Quantum energy of scalar vibrations on the stacked honeycomb lattice with two types of bond at T = 1/4

The infinite stacked honeycomb lattice has sites A and B in each cell (r₁,r₂,r₃). With a bare letter meaning cell 0, the bonds of type 1 are the translates of A–A(0,0,1), A–B, A–B(−1,0,0) and A–B(0,−1,0); those of type 2 are the translates of B–B(0,0,1). Each site has one displacement u, with mass 4 on A and 1 on B. Bonds have energy ½κ(u − u′)², with κ = 3 on type 1 and 1 on type 2. With ħ and Boltzmann's constant 1, bound W, the excess of the quantum over the classical mean energy per mode.

Bounds are rounded outwards (lower ones down, upper ones up), and the gaps between them come from the printed numbers. The factor by which the site weights grow is rounded up to a multiple of 1/2.

W is the mean of g = T(y coth y − 1), y = 2√x, over the eigenvalues x = ω² of D, the matrix of force constants with each row divided by the mass of its site. As a sum of 2Tx/(x + ν²) over Matsubara frequencies ν, g(x) has derivatives of alternating sign. The absolute entries of D map the site weights (1, 4) to (57/4, 61), at most 31/2 times as much, so x ≤ 31/2.

Site A has two springs of 3 to mass 4 and three springs of 3 to mass 1, so Dᵢᵢ = 15/4 and (D²)ᵢᵢ = (15/4)² + 2×9/16 + 3×9/4 = 351/16.
Site B has three springs of 3 to mass 4 and two springs of 1 to mass 1, so Dᵢᵢ = 11 and (D²)ᵢᵢ = 11² + 3×9/4 + 2×1 = 519/4.

For k = 0, 1, …, the moments mₖ = ⟨xᵏ⟩ begin 1, 59/8, 2427/32, 112709/128, 5486275/512, 273435129/2048. The means of (31/2 − x)xᵏ begin 65/8, 1231/32, 37765/128, 1501683/512, 66713921/2048.

A Gauss, Radau or Lobatto rule replaces the spectrum by a few weighted nodes with the same moments up to order K, fixing none, one or both ends of x's range as nodes. The others are the roots of a polynomial that is orthogonal under the weight which vanishes at those ends. The rule integrates a Hermite interpolant of g, whose remainder has one sign, so rules with a node at 0 give lower bounds and the others upper bounds.
K = 1: Lobatto gives (65/124) g(0) + (59/124) g(31/2), so W ≥ 0.817.
   Gauss gives g(59/8), so W ≤ 1.108.
K = 2: Radau gives 0.2829 g(0) + 0.7171 g(2427/236), so W ≥ 0.970.
   Radau gives 0.7547 g(1231/260) + 0.2453 g(31/2) ≈ 0.6327 + 0.4215, so W ≤ 1.055.
K = 3: Lobatto gives 0.2006 g(0) + 0.64055 g(7.6696) + 0.15886 g(31/2) ≈ 0 + 0.7269 + 0.2730, so W ≥ 0.999.
   Gauss, from the roots of 10984x² − 164450x + 379751, gives 0.5120 g(2.853) + 0.4880 g(12.12) ≈ 0.3054 + 0.7275, so W ≤ 1.033.
K = 4: Radau, from the roots of 1519004x² − 25072741x + 76483843, gives 0.08864 g(0) + 0.4731 g(4.039) + 0.43830 g(12.467) ≈ 0 + 0.3574 + 0.6642, so W ≥ 1.0216.
   Radau, from the roots of x² − 13.60513x + 28.10256, gives 0.46552 g(2.5397) + 0.471699 g(11.0655) + 0.062785 g(31/2) ≈ 0.25582 + 0.66663 + 0.10790, so W ≤ 1.0304.

Gaps are relative to the last row's midpoint, W ≈ 1.03, and some odd K are skipped.
K | W ≥ | W ≤ | gap/W
5 | 1.0252 | 1.0289 | 0.36%
6 | 1.0267 | 1.0283 | 0.16%
7 | 1.02712 | 1.02781 | 0.067%
8 | 1.02747 | 1.02773 | 0.025%
10 | 1.027609 | 1.027660 | 0.0050%
12 | 1.0276296 | 1.0276389 | 0.00090%
14 | 1.0276345 | 1.0276364 | 0.00018%
15 | 1.02763485 | 1.02763566 | 7.9×10⁻⁵%
These rules and 16 exact moments took 0.1 s. The Wigner–Kirkwood series begins 59/24 − 809/120 + 112709/3780 − 219451/1512 ≈ −119.6, with growing terms. At K = 8, knowing only x ≤ 31 gives W ≤ 1.02778, and having no ceiling W ≤ 1.02781, which multiply the gap by 1.2 and 1.3.

Taking diagonal elements on A alone, with moments 1, 15/4, 351/16, 12177/64, 533871/256, 25982829/1024, …, bounds its kinetic energy per coordinate: 0.46083061 ≤ ⟨p²/2m⟩ ≤ 0.46083102, where classically it is 1/8.